Two-electron density-matrix bounds for selenophene (C₄H₄Se) with C3–H3 at 1.8 Å, (10e, 9o)

The model geometry is planar C2v, with these bond lengths in Å: C1–C2 1.42; C1–C4, C2–C3 1.36; C3–Se, C4–Se 1.85; C1–H1, C2–H2 1.08; C3–H3, C4–H4 1.08. Angles: C4–C1–C2 115°, H1–C1–C2 123°, H4–C4–C1 127°. From there C3–H3 is set to 1.8 Å, the pieces moving rigidly. H is the Coulomb Hamiltonian of 10 electrons in the 9 natural orbitals of a ¹A′ CASSCF/def2-SVP solution, with 26 inner orbitals (22 a′, 4 a″) kept full. This finite model is defined by its integrals in double precision, and its lower bounds say nothing about the continuum.

Orbitals (Cs labels; main atomic weights):
1 (a″): π(C–Se); Se 4p 88%
2 (a′): σ(C2–C3); C2 2p 39%, C3 2p 31%, C3 2s 18%
3 (a″): π(C–C); C2 2p 38%, C1 2p 35%
4 (a″): π(C2–C3, C1–C4); C4 2p 36%, C3 2p 34%
5 (a′): σ(C3–H3); H3 1s 48%, C3 2p 39%
6 (a′): σ*(C3–H3); H3 1s 51%, C3 2p 32%
7 (a″): π*(C–C, C–Se); C4 2p 32%, C3 2p 30%, C1 2p 15%
8 (a″): π*(C–C); C2 2p 36%, C1 2p 33%
9 (a′): σ*(C2–C3); C3 2p 29%, C2 2p 28%, C2 2s 22%

The determinant Φ with occupations |222220000⟩ lies at −2553.0657 hartree. E is H's lowest singlet eigenvalue, in millihartree (mEh) from there, and −E will be called the correlation energy. How closely does each positivity condition bound E, and what does it forbid?

Energy bounds are rounded outwards (lower ones down, upper ones up). The gaps and percentages that follow come from the printed numbers, and are rounded down where marked ≥.

⟨H⟩ is linear in the one- and two-electron density matrices (the moments), so its minimum under conditions that every state obeys is a lower bound, here certified in interval arithmetic. The minimizing moments are called the optimum. With annihilators a, occupations n = a†a and their total N, ⟨B†B⟩ ≥ 0 for any linear combination B of monomials aa (D), a†a† (Q) or a†a (G). For aaa (T1) or a†aa (T2), the three-electron terms cancel in ⟨B†B + BB†⟩ ≥ 0. The moments are spin-invariant, and obey the sum rules ⟨X(N − 10)⟩ = ⟨XS_z⟩ = 0 for X = 1 or a†a. So the 10 electrons form 15 singlet and 30 triplet pairs, and the 8 holes 10 and 18. The 906 distinct moments fill blocks of these sizes.
operators | A′ | A″
D, Q, spin 0 | 25 | 20
D, Q, spin 1 | 16 | 20
G, spin 0 | 41 | 40
G, spin 1 | 41 | 40
T1, spin 1/2 | 120 | 120
T1, spin 3/2 | 44 | 40
T2, spin 1/2 | 364 | 365
T2, spin 3/2 | 164 | 160

H couples Φ by V = 172 mEh to a function with occupations |222202000⟩ that lies Δ = 608 above it, so those two alone reach about Δ/2 − √(V² + Δ²/4) = −45. Full CI (2,676 ¹A′ functions) gives a state Ψ with the leading weights |222220000⟩ 0.856, |222202000⟩ 0.055, |221120110⟩ 0.024, |222020200⟩ 0.022, |220220020⟩ 0.0061, |222111100⟩ 0.0040 and occupations 1.996, 1.982, 1.945, 1.904, 1.870, 0.131, 0.097, 0.058, 0.018. Ψ proves E ≤ −131.439 and is numerically exact, so a lower bound's gap to that is its own slack. Among cheaper upper bounds, CISD (121 functions) gives −119.3, CISDT (541 functions) gives −120.1 and CISDTQ (1,395 functions) gives −131.00.

In the ladder, Pauli caps each spin orbital at one electron. An eigenvalue is the least value of a condition's mean square over B with coefficients of norm 1, and the last column has those below −10⁻⁵ of the next two conditions, at each optimum.
conditions | E ≥ | gap | gap over −E | seconds | eigenvalues
D | −5577 | 5445.561 | 4143% | 0.4 | Q −3.9, G −20
D+Pauli | −3896 | 3764.561 | 2864% | 0.5 | Q −1.0, G −7.9
DQ | −938 | 806.561 | 614% | 0.5 | G −2.7, T1 −0.50
DG | −154.1 | 22.661 | 17% | 0.7 | Q −0.052, T1 −0.049
DQG | −145.24 | 13.801 | 10% | 0.8 | T1 −0.011, T2 −0.017
DQG+T1 | −136.13 | 4.691 | 3.6% | 1.9 | T2 −0.0045
DQG+T2 | −132.024 | 0.585 | 0.45% | 15 | –
DQG+T1+T2 | −132.024 | 0.585 | 0.45% | 18 | –

D alone lets orbital 2 [σ(C2–C3)] hold 4.60 electrons, and Pauli closes 31% of the D gap.

The D+Pauli optimum violates Q, for example on orbital 2 [σ(C2–C3)]. For B = a†₂↑a†₂↓, B†B = (1−n₂↑)(1−n₂↓) = 1 − n₂↑ − n₂↓ + n₂↑n₂↓ has the mean 0.004 in Ψ, but −1.000 in that optimum. In all, Q closes 79% of the D+Pauli gap. Imposing this inequality alone gives E ≥ −3555, or 12% of the gain from Q.

The DQ optimum violates G, for example on orbitals 2 [σ(C2–C3)], 5 [σ(C3–H3)] and 9 [σ*(C2–C3)]. Take B₁ = a†₅↑a₂↓ and B₂ = a†₅↑a₉↓.
rounded mean of | Ψ | DQ
B₁†B₁ = n₂↓(1−n₅↑) = n₂↓ − n₂↓n₅↑ | 0.064 | 0.140
B₂†B₂ = (1−n₅↑)n₉↓ = n₉↓ − n₅↑n₉↓ | 0.001 | 0.039
B₁†B₂ = (1 − n₅↑)a†₂↓a₉↓ | 0.001 | −0.371
In the last column the cross term's size exceeds the Cauchy–Schwarz limit √(0.140×0.039) = 0.074. For B = B₁ + B₂, ⟨B†B⟩ = 0.140 + 0.039 − 2×0.371 = −0.563, against 0.067 in Ψ. In all, G closes 98% of the DQ gap. Imposing this 2×2 block alone gives E ≥ −929, or 1.1% of the gain from G. All of G on these 3 orbitals gives E ≥ −908, or 3.8% of that gain.

The DG optimum violates Q, for example on orbitals 2 [σ(C2–C3)], 5 [σ(C3–H3)] and 6 [σ*(C3–H3)]. Take B₁ = a†₆↑a†₆↓, B₂ = a†₅↑a†₅↓ and B₃ = a†₂↑a†₂↓.
rounded mean of | Ψ | DG
B₁†B₁ = (1−n₆↑)(1−n₆↓) = 1 − n₆↑ − n₆↓ + n₆↑n₆↓ | 0.930 | 0.919
B₂†B₂ = (1−n₅↑)(1−n₅↓) = 1 − n₅↑ − n₅↓ + n₅↑n₅↓ | 0.061 | 0.061
B₃†B₃ = (1−n₂↑)(1−n₂↓) = 1 − n₂↑ − n₂↓ + n₂↑n₂↓ | 0.004 | 0.006
B₁†B₂ = a₆↓a₆↑a†₅↑a†₅↓ = a†₅↑a†₅↓a₆↓a₆↑ | −0.237 | −0.247
B₁†B₃ = a₆↓a₆↑a†₂↑a†₂↓ = a†₂↑a†₂↓a₆↓a₆↑ | −0.008 | −0.071
B₂†B₃ = a₅↓a₅↑a†₂↑a†₂↓ = a†₂↑a†₂↓a₅↓a₅↑ | 0.002 | −0.003
For B = B₁ + 3B₂ + 3B₃, the last column gives ⟨B†B⟩ = 0.919 + 9×0.061 + 9×0.006 − 6×0.247 − 6×0.071 − 18×0.003 = −0.440, against 0.081 in Ψ. In all, Q closes 39% of the DG gap. Imposing this 3×3 block alone gives E ≥ −153.2, or 10% of the gain from Q. All of Q on these 3 orbitals gives E ≥ −152.5, or 18% of that gain.

The DQG optimum violates T1, for example on orbitals 3 [π(C–C)], 4 [π(C2–C3, C1–C4)] and 8 [π*(C–C)]. Take B₁ = a₈↑a₄↓a₄↑ and B₂ = a₈↑a₃↓a₃↑ (braces are anticommutators).
rounded mean of | Ψ | DQG
{B₁†, B₁} = n₄↑n₄↓n₈↑ + (1−n₄↑)(1−n₄↓)(1−n₈↑) = 1 − n₄↑ − n₄↓ − n₈↑ + n₄↑n₄↓ + n₄↑n₈↑ + n₄↓n₈↑ | 0.0320 | 0.0338
{B₂†, B₂} = n₃↑n₃↓n₈↑ + (1−n₃↑)(1−n₃↓)(1−n₈↑) | 0.0110 | 0.0067
{B₁†, B₂} = [n₈↑ + (1−n₈↑)]a†₄↑a†₄↓a₃↓a₃↑ = a†₄↑a†₄↓a₃↓a₃↑ | 0.0145 | 0.0191
In the last column the cross term's size exceeds the Cauchy–Schwarz limit √(0.0338×0.0067) = 0.0150. For B = B₁ − 2B₂, ⟨B†B + BB†⟩ = 0.0338 + 4×0.0067 − 4×0.0191 = −0.0158, against 0.0180 in Ψ. In all, T1 closes 66% of the DQG gap. Imposing this 2×2 block alone gives E ≥ −145.19, or 0.5% of the gain from T1. All of T1 on these 3 orbitals gives E ≥ −145.08, or 1.8% of that gain.

The DQG optimum violates T2, for example on orbitals 4 [π(C2–C3, C1–C4)], 5 [σ(C3–H3)] and 6 [σ*(C3–H3)]. For B = a†₄↓a₆↑a₅↑, {B†, B} = (1−n₄↓)n₅↑n₆↑ + n₄↓(1−n₅↑)(1−n₆↑) = n₄↓ − n₄↓n₅↑ − n₄↓n₆↑ + n₅↑n₆↑ has the mean 0.001 in Ψ, but −0.003 in that optimum. In all, T2 closes 96% of the DQG gap. Imposing this inequality alone gives E ≥ −145.19, or 0.4% of the gain from T2. All of T2 on these 3 orbitals gives E ≥ −145.18, or 0.5% of that gain.

The DQG+T1 optimum violates T2, for example on orbitals 3 [π(C–C)], 4 [π(C2–C3, C1–C4)], 5 [σ(C3–H3)], 6 [σ*(C3–H3)], 7 [π*(C–C, C–Se)] and 8 [π*(C–C)]. Take B₁ = a†₄↓a₇↑a₅↑, B₂ = a†₃↓a₇↑a₅↑, B₃ = a†₄↓a₈↑a₅↑ and B₄ = a†₅↓a₆↑a₅↑.
rounded mean of | Ψ | DQG+T1
{B₁†, B₁} = (1−n₄↓)n₅↑n₇↑ + n₄↓(1−n₅↑)(1−n₇↑) = n₄↓ − n₄↓n₅↑ − n₄↓n₇↑ + n₅↑n₇↑ | 0.08940 | 0.08692
{B₂†, B₂} = (1−n₃↓)n₅↑n₇↑ + n₃↓(1−n₅↑)(1−n₇↑) | 0.06659 | 0.06485
{B₃†, B₃} = (1−n₄↓)n₅↑n₈↑ + n₄↓(1−n₅↑)(1−n₈↑) | 0.06617 | 0.06403
{B₄†, B₄} = n₅↑(1−n₅↓)n₆↑ + (1−n₅↑)n₅↓(1−n₆↑) | 0.00371 | 0.00341
{B₁†, B₂} = −[n₅↑n₇↑ − (1−n₅↑)(1−n₇↑)]a†₃↓a₄↓ = (1 − n₅↑ − n₇↑)a†₃↓a₄↓ | 0.00336 | 0.00110
{B₁†, B₃} = [(1−n₄↓)n₅↑ − n₄↓(1−n₅↑)]a†₇↑a₈↑ = −(n₄↓ − n₅↑)a†₇↑a₈↑ | 0.00293 | 0.00066
{B₁†, B₄} = −[n₅↑ + (1−n₅↑)]a†₅↓a†₇↑a₆↑a₄↓ = −a†₅↓a†₇↑a₆↑a₄↓ | 0.01269 | 0.01460
{B₂†, B₃} = −[n₅↑ + (1−n₅↑)]a†₄↓a†₇↑a₈↑a₃↓ = −a†₄↓a†₇↑a₈↑a₃↓ | 0.00731 | 0.00621
{B₂†, B₄} = −[n₅↑ + (1−n₅↑)]a†₅↓a†₇↑a₆↑a₃↓ = −a†₅↓a†₇↑a₆↑a₃↓ | −0.00497 | −0.00701
{B₃†, B₄} = −[n₅↑ + (1−n₅↑)]a†₅↓a†₈↑a₆↑a₄↓ = −a†₅↓a†₈↑a₆↑a₄↓ | −0.00558 | −0.00688
For B = 2B₁ − B₂ − B₃ − 10B₄, the last column gives ⟨B†B + BB†⟩ = 4×0.08692 + 0.06485 + 0.06403 + 100×0.00341 − 4×0.00110 − 4×0.00066 − 40×0.01460 + 2×0.00621 − 20×0.00701 − 20×0.00688 = −0.03886, against 0.13222 in Ψ. In all, T2 closes 88% of the DQG+T1 gap. Imposing this 4×4 block alone gains next to nothing. All of T2 on these 6 orbitals gives E ≥ −135.91, or 5.4% of the gain from T2.

The optima's moments, here and above, are uncertified. In this selection, n with no arrow counts both spins, and S is an orbital's spin.
rounded mean of | Ψ | DQG+T1+T2 | DQG+T1 | DQG | DQ
n₁ | 1.996 | 1.995 | 1.993 | 1.991 | 1.932
n₂ | 1.982 | 1.982 | 1.979 | 1.979 | 1.372
n₃ | 1.945 | 1.944 | 1.943 | 1.935 | 1.177
n₄ | 1.904 | 1.902 | 1.897 | 1.887 | 1.169
n₅ | 1.870 | 1.869 | 1.868 | 1.863 | 1.048
n₆ | 0.131 | 0.132 | 0.139 | 0.146 | 0.991
n₇ | 0.097 | 0.098 | 0.104 | 0.113 | 0.875
n₈ | 0.058 | 0.059 | 0.061 | 0.066 | 0.805
n₉ | 0.018 | 0.018 | 0.018 | 0.020 | 0.632
a†₆↑a†₆↓a₅↓a₅↑ | −0.237 | −0.237 | −0.239 | −0.243 | −0.030
a†₇↑a†₇↓a₄↓a₄↑ | −0.150 | −0.150 | −0.152 | −0.161 | −0.173
a†₈↑a†₈↓a₃↓a₃↑ | −0.083 | −0.084 | −0.090 | −0.120 | −0.018
S₃·S₄ | −0.016 | −0.016 | −0.014 | −0.010 | 0.067
S₇·S₈ | −0.016 | −0.016 | −0.014 | −0.008 | 0.094

So −132.024 ≤ E ≤ −131.439. CISD provably holds at least 119.3/145.24 ≥ 82.1% of the correlation energy by DQG, and 119.3/132.024 ≥ 90.3% by DQG+T1+T2.